The quantum defect of the 1s nd series around a charge 2 with an inner particle of mass 20 and charge −1

In atomic units and in the continuum, with a fixed centre, H = p₁²/40 + p₂²/2 − 2/r₁ − 2/r₂ + 1/r₁₂. Write its levels with L = 2 and even parity as −40 + εₙ, for n = 3, 4, …, and bound εₙ.

Final and intermediate bounds are rounded outwards (lower ones down, upper ones up), with their coefficients rounded in the safe direction. Gaps come from the printed bounds.

1. Projection. Let P put particle 1 in e^(−40r), at −40. States orthogonal to P lie above −10 − 2 = −12 even without repulsion. As ⟨r₁²⟩ = 3/1600 ≤ 0.0434², Pr₁₂P ≤ √(r² + 0.0434²)P, with r = r₂. By Cauchy–Schwarz 1/r₁₂ ≥ P(Pr₁₂P)⁻¹P, so the εₙ lie above the d levels of V = −2/r + 1/√(r² + 0.0434²).

2. Tangents. With y = r/0.0434, the repulsion is 0.0434f(y)/r², where f = y²/√(1 + y²). Its slope y(y² + 2)/(1 + y²)^(3/2) rises until y = √2 and then stays above 1, so f lies above its tangents of slope at most 1, whose coefficients are rounded down here. Each gives a Coulomb potential with a 1/r² term, which is solved by lowering ℓ and n by some δ. The rows include the best of six tangents tried.
At y = 8/15, the line 0.836y − 0.196 gives V ≥ −1.164/r − 0.00851/r², δ = 2.5 − √(2.5² − 0.01702) ≤ 0.00341 and ε₃ ≥ −1.164²/(2·2.99659²) ≥ −0.075444.
At y = 3/4, the line 0.984y − 0.288 gives V ≥ −1.016/r − 0.0125/r², δ = 2.5 − √(2.5² − 0.025) ≤ 0.00501 and ε₃ ≥ −1.016²/(2·2.99499²) ≥ −0.057540.
At y² = (√5 − 1)/2, the line y − 0.301 gives V ≥ −1/r − 0.0131/r², δ = 2.5 − √(2.5² − 0.0262) ≤ 0.00525 and ε₃ ≥ −1²/(2·2.99475²) ≥ −0.055751.

3. Trial states. The cloud of e^(−40r) has the potential 1/r − (40 + 1/r)e^(−80r) < 1/r. So outer orbitals of charge 1 give εₙ ≤ −1/(2n²), by min–max. In particular ε₃ ≤ −1/18 ≤ −0.055555.

Result: −0.055751 ≤ ε₃ ≤ −0.055555. Relative to the fully screened binding energy, 1/18, the gaps are 35.8% (slope 0.836), 3.6% (slope 0.984) and 0.35% (slope 1). Higher up, with the best of these lines each time:
−0.031333 ≤ −1²/(2·3.99475²) ≤ ε₄ ≤ −1/32 = −0.03125
−0.020043 ≤ −1²/(2·4.99475²) ≤ ε₅ ≤ −1/50 = −0.02
−0.010220 ≤ −1²/(2·6.99475²) ≤ ε₇ ≤ −1/98 ≤ −0.010204
−0.00125066 ≤ −1²/(2·19.99475²) ≤ ε₂₀ ≤ −1/800 = −0.00125
Every member's quantum defect lies between 0 and 0.00525.

Second case. With a fixed centre, H = p₁²/40 + p₂²/2 − 3/r₁ − 3/r₂ + 1/r₁₂. Write its levels with L = 2 and even parity as −90 + εₙ, for n = 3, 4, …, and bound εₙ.

1. Projection. Let P put particle 1 in e^(−60r), at −90. States orthogonal to P lie above −45/2 − 9/2 = −27 even without repulsion. As ⟨r₁²⟩ = 1/1200 ≤ 0.0289², Pr₁₂P ≤ √(r² + 0.0289²)P, with r = r₂. By Cauchy–Schwarz 1/r₁₂ ≥ P(Pr₁₂P)⁻¹P, so the εₙ lie above the d levels of V = −3/r + 1/√(r² + 0.0289²).

2. Tangents. With y = r/0.0289, the repulsion is 0.0289f(y)/r², where f = y²/√(1 + y²).
At y = 8/15, the line 0.836y − 0.196 gives V ≥ −2.164/r − 0.00567/r², δ = 2.5 − √(2.5² − 0.01134) ≤ 0.00227 and ε₃ ≥ −2.164²/(2·2.99773²) ≥ −0.260556.
At y = 3/4, the line 0.984y − 0.288 gives V ≥ −2.016/r − 0.00833/r², δ = 2.5 − √(2.5² − 0.01666) ≤ 0.00334 and ε₃ ≥ −2.016²/(2·2.99666²) ≥ −0.226296.
At y² = (√5 − 1)/2, the line y − 0.301 gives V ≥ −2/r − 0.00870/r², δ = 2.5 − √(2.5² − 0.0174) ≤ 0.00349 and ε₃ ≥ −2²/(2·2.99651²) ≥ −0.222741.

3. Trial states. The cloud of e^(−60r) has the potential 1/r − (60 + 1/r)e^(−120r) < 1/r. So outer orbitals of charge 2 give εₙ ≤ −2/n², by min–max. In particular ε₃ ≤ −2/9 ≤ −0.222222.

Result: −0.222741 ≤ ε₃ ≤ −0.222222. Relative to the fully screened binding energy, 2/9, the gaps are 17.3% (slope 0.836), 1.8% (slope 0.984) and 0.23% (slope 1). Higher up, with the best of these lines each time:
−0.12522 ≤ −2²/(2·3.99651²) ≤ ε₄ ≤ −1/8 = −0.125
−0.08012 ≤ −2²/(2·4.99651²) ≤ ε₅ ≤ −2/25 = −0.08
−0.040858 ≤ −2²/(2·6.99651²) ≤ ε₇ ≤ −2/49 ≤ −0.040816
−0.0050018 ≤ −2²/(2·19.99651²) ≤ ε₂₀ ≤ −1/200 = −0.005
Every member's quantum defect lies between 0 and 0.00349.

Third case. With a fixed centre, H = p₁²/40 + p₂²/2 − 4/r₁ − 4/r₂ + 1/r₁₂. Write its levels with L = 2 and even parity as −160 + εₙ, for n = 3, 4, …, and bound εₙ.

1. Projection. Let P put particle 1 in e^(−80r), at −160. States orthogonal to P lie above −40 − 8 = −48 even without repulsion. As ⟨r₁²⟩ = 3/6400 ≤ 0.0217², Pr₁₂P ≤ √(r² + 0.0217²)P, with r = r₂. By Cauchy–Schwarz 1/r₁₂ ≥ P(Pr₁₂P)⁻¹P, so the εₙ lie above the d levels of V = −4/r + 1/√(r² + 0.0217²).

2. Tangents. With y = r/0.0217, the repulsion is 0.0217f(y)/r², where f = y²/√(1 + y²).
At y = 8/15, the line 0.836y − 0.196 gives V ≥ −3.164/r − 0.00426/r², δ = 2.5 − √(2.5² − 0.00852) ≤ 0.00171 and ε₃ ≥ −3.164²/(2·2.99829²) ≥ −0.556796.
At y = 3/4, the line 0.984y − 0.288 gives V ≥ −3.016/r − 0.00625/r², δ = 2.5 − √(2.5² − 0.0125) ≤ 0.00251 and ε₃ ≥ −3.016²/(2·2.99749²) ≥ −0.506195.
At y² = (√5 − 1)/2, the line y − 0.301 gives V ≥ −3/r − 0.00654/r², δ = 2.5 − √(2.5² − 0.01308) ≤ 0.00262 and ε₃ ≥ −3²/(2·2.99738²) ≥ −0.500875.

3. Trial states. The cloud of e^(−80r) has the potential 1/r − (80 + 1/r)e^(−160r) < 1/r. So outer orbitals of charge 3 give εₙ ≤ −9/(2n²), by min–max. In particular ε₃ ≤ −1/2 = −0.5.

Result: −0.500875 ≤ ε₃ ≤ −0.5. Relative to the fully screened binding energy, 1/2, the gaps are 11.4% (slope 0.836), 1.2% (slope 0.984) and 0.175% (slope 1). Higher up, with the best of these lines each time:
−0.28162 ≤ −3²/(2·3.99738²) ≤ ε₄ ≤ −9/32 = −0.28125
−0.18019 ≤ −3²/(2·4.99738²) ≤ ε₅ ≤ −9/50 = −0.18
−0.091906 ≤ −3²/(2·6.99738²) ≤ ε₇ ≤ −9/98 ≤ −0.091836
−0.0112530 ≤ −3²/(2·19.99738²) ≤ ε₂₀ ≤ −9/800 = −0.01125
Every member's quantum defect lies between 0 and 0.00262.